Two-sided bounds for a Dirac particle in a hollow Gaussian well

In the continuum in two dimensions (ħ = c = 1, unit mass), the radial Dirac equations are G′ + κG/r = (1 + E − V)F and F′ − κF/r = (1 − E + V)G, with V = −0.1r²e^(−0.15r²). Bound the lowest level above −1 for κ = −1/2, κ = −3/2 and κ = 1/2. Errors are relative to the binding energy 1 − E.

Bounds are rounded outwards (lower ones down, upper ones up). Errors come from the printed numbers.

Eliminating F shows that Q = ∫[(G′ + κG/r)²/(1 + E − V) + (1 − E + V)G²] dr vanishes on an eigenfunction. Its denominator is positive for E > −1, as V ≤ 0. Completing the square with any guess y(r) for −F/G gives Q ≥ ∫(1 + y²)(L − E)G² dr, where L = V + (1 − y² + y′ − 2κy/r)/(1 + y²). So E ≥ inf L. Since Q falls as E rises, any G with Q < 0 at a trial energy under 1 puts a level below it (Talman's minimax). Averages are taken in G². From a simple start, and with coefficients from convex optimization, each step adds the term that does best and can be rounded and proved in interval arithmetic, with near ties going to the shorter formula. A few of the others, picked by rank, are compared with it, using unrounded and uncertified optima. The tables give L at a few radii, the lower bound's error, and the time to round and prove it. Errors are measured from the middle of a validated node count's interval.

Take κ = −1/2.
1. With y = 0.09, L = V + (0.9919 + 0.09/r)/1.0081 ≥ 0.772, tightest at r ≈ 2.7.
2. Adding r e^(−r) removes 59% of the error. That gain would be 74% as large with r/(1 + r²) and 25% with 1/(2 + r). With y = 0.24 − 0.67r e^(−r), y′ + y/r = 0.24/r + 0.67(r − 2)e^(−r) and L ≥ 0.838, tightest at r ≈ 3.1.
3. Adding r/(1 + r²) removes 31% of the error. That gain would be 76% as large with r e^(−2r) and 7.9% with 1/(10 + r). With y = 0.12 − 1.5r e^(−r) + 0.81r/(1 + r²), y′ + y/r = 0.12/r + (1.5r − 3)e^(−r) + 1.62/(1 + r²)² and L ≥ 0.852, tightest at r ≈ 3.4.
4. Adding r e^(−0.5r) removes 38% of the error. That gain would be 71% as large with r/(4 + r²) and 44% with 1/(2 + r). With y = 0.2 − 1.5r e^(−r) + 0.9r/(1 + r²) − 0.16r e^(−0.5r), y′ + y/r = 0.2/r + (1.5r − 3)e^(−r) + 1.8/(1 + r²)² + 0.08(r − 4)e^(−0.5r) and L ≥ 0.864, tightest at r ≈ 1.1 and 3.4.
A node count gives 0.88338 < E < 0.88339.
step | L(0.4) | L(1.6) | L(2.9) | L(4.5) | L(7) | error | time
1 | 1.192 | 0.865 | 0.777 | 0.907 | 0.994 | 96% | 10 ms
2 | 0.859 | 0.920 | 0.841 | 0.890 | 0.927 | 39% | 80 ms
3 | 0.880 | 0.907 | 0.860 | 0.882 | 0.925 | 27% | 0.1 s
4 | 0.971 | 0.885 | 0.870 | 0.883 | 0.889 | 17% | 0.2 s
G = √r e^(−0.27r) has ⟨V⟩ ≈ −0.12481 and ⟨0.27²/(1.912 − V)⟩ ≈ 0.03586, whose sum is below −0.088, so E ≤ 0.912 (25%). G = √r e^(−0.0434r²) has ⟨V⟩ = −27125/175232 ≈ −0.154795 and ⟨(0.0868r)²/(1.8887 − V)⟩ ≈ 0.043432, whose sum is below −0.1113, so E ≤ 0.8887 (4.6%). The Schrödinger equation gives about 0.8833413, rest mass included, which only the node count excludes.

Take κ = −3/2.
1. With y = 0.2, L = V + (0.96 + 0.6/r)/1.04 ≥ 0.8817, tightest at r ≈ 3.1.
2. Adding r e^(−r) removes 37% of the error. That gain would be 91% as large with r/(25 + r²). With y = 0.21 − 0.5r e^(−r), y′ + 3y/r = 0.63/r + (0.5r − 2)e^(−r) and L ≥ 0.9122, tightest at r ≈ 2.9 and ∞.
3. Adding r/(1 + r²) removes 75% of the error. That gain would be 95% as large with 1/(1 + r). With y = 0.14 − 1.7r e^(−r) + r/(1 + r²), y′ + 3y/r = 0.42/r + 1.7(r − 4)e^(−r) + 2(2 + r²)/(1 + r²)² and L ≥ 0.9516, tightest at r ≈ 3.8 and 10.
A node count gives 0.96481 < E < 0.96482.
step | L(1) | L(2.6) | L(4) | L(6.2) | L(10) | error | time
1 | 1.4139 | 0.8997 | 0.9222 | 1.0041 | 0.9808 | 236% | 20 ms
2 | 0.9907 | 0.9173 | 0.9494 | 1.0080 | 0.9762 | 150% | 0.1 s
3 | 0.9573 | 0.9825 | 0.9525 | 0.9649 | 0.9517 | 38% | 0.2 s
G = r^(3/2) e^(−0.4r) has ⟨V⟩ ≈ −0.103191 and ⟨0.4²/(1.974 − V)⟩ ≈ 0.077174, whose sum is below −0.026, so E ≤ 0.974 (26%). G = r^2.4 e^(−0.681r) has ⟨V⟩ ≈ −0.129514 and ⟨(0.9/r − 0.681)²/(1.9667 − V)⟩ ≈ 0.096187, whose sum is below −0.0333, so E ≤ 0.9667 (5.4%).

Take κ = 1/2.
1. With y = −1.05/r + 0.23, y′ − y/r = 2.1/r² − 0.23/r and L ≥ 0.8919, tightest at r ≈ 3.1.
2. Adding r e^(−r) removes 73% of the error. That gain would be 80% as large with r/(25 + r²). With y = −0.2/r + 0.168 − 1.5r e^(−r), y′ − y/r = 0.4/r² − 0.168/r + 1.5r e^(−r) and L ≥ 0.9432, tightest at r ≈ 3.5 and 17.
3. Adding r/(1 + r²) removes 53% of the error. That gain would be 86% as large with r/√(0.25 + r²). With y = −1/r + 0.13 − 1.65r e^(−r) + 1.03r/(1 + r²), y′ − y/r = 2/r² − 0.13/r + 1.65r e^(−r) − 2.06r²/(1 + r²)² and L ≥ 0.9533, tightest at r ≈ 3.8 and 9.7.
A node count gives 0.96235 < E < 0.96236.
step | L(1) | L(2.5) | L(3.9) | L(6.2) | L(10) | error | time
1 | 1.2280 | 0.9211 | 0.9206 | 0.9981 | 0.9673 | 187% | 80 ms
2 | 0.9901 | 0.9536 | 0.9463 | 0.9632 | 0.9457 | 51% | 0.2 s
3 | 0.9716 | 0.9744 | 0.9537 | 0.9650 | 0.9539 | 24% | 0.2 s
G = r^(3/2) e^(−0.39r) has ⟨V⟩ ≈ −0.099462 and ⟨(2/r − 0.39)²/(1.9735 − V)⟩ ≈ 0.072868, whose sum is below −0.0265, so E ≤ 0.9735 (30%). G = r^2.56 e^(−0.711r) has ⟨V⟩ ≈ −0.127738 and ⟨(3.06/r − 0.711)²/(1.9644 − V)⟩ ≈ 0.092096, whose sum is below −0.0356, so E ≤ 0.9644 (5.4%).

Without the node counts, the best bounds above put E(−3/2) − E(−1/2) between 0.062 and 0.103, and E(1/2) − E(−3/2) between −0.014 and 0.013, which leaves the sign of this spin–orbit splitting open.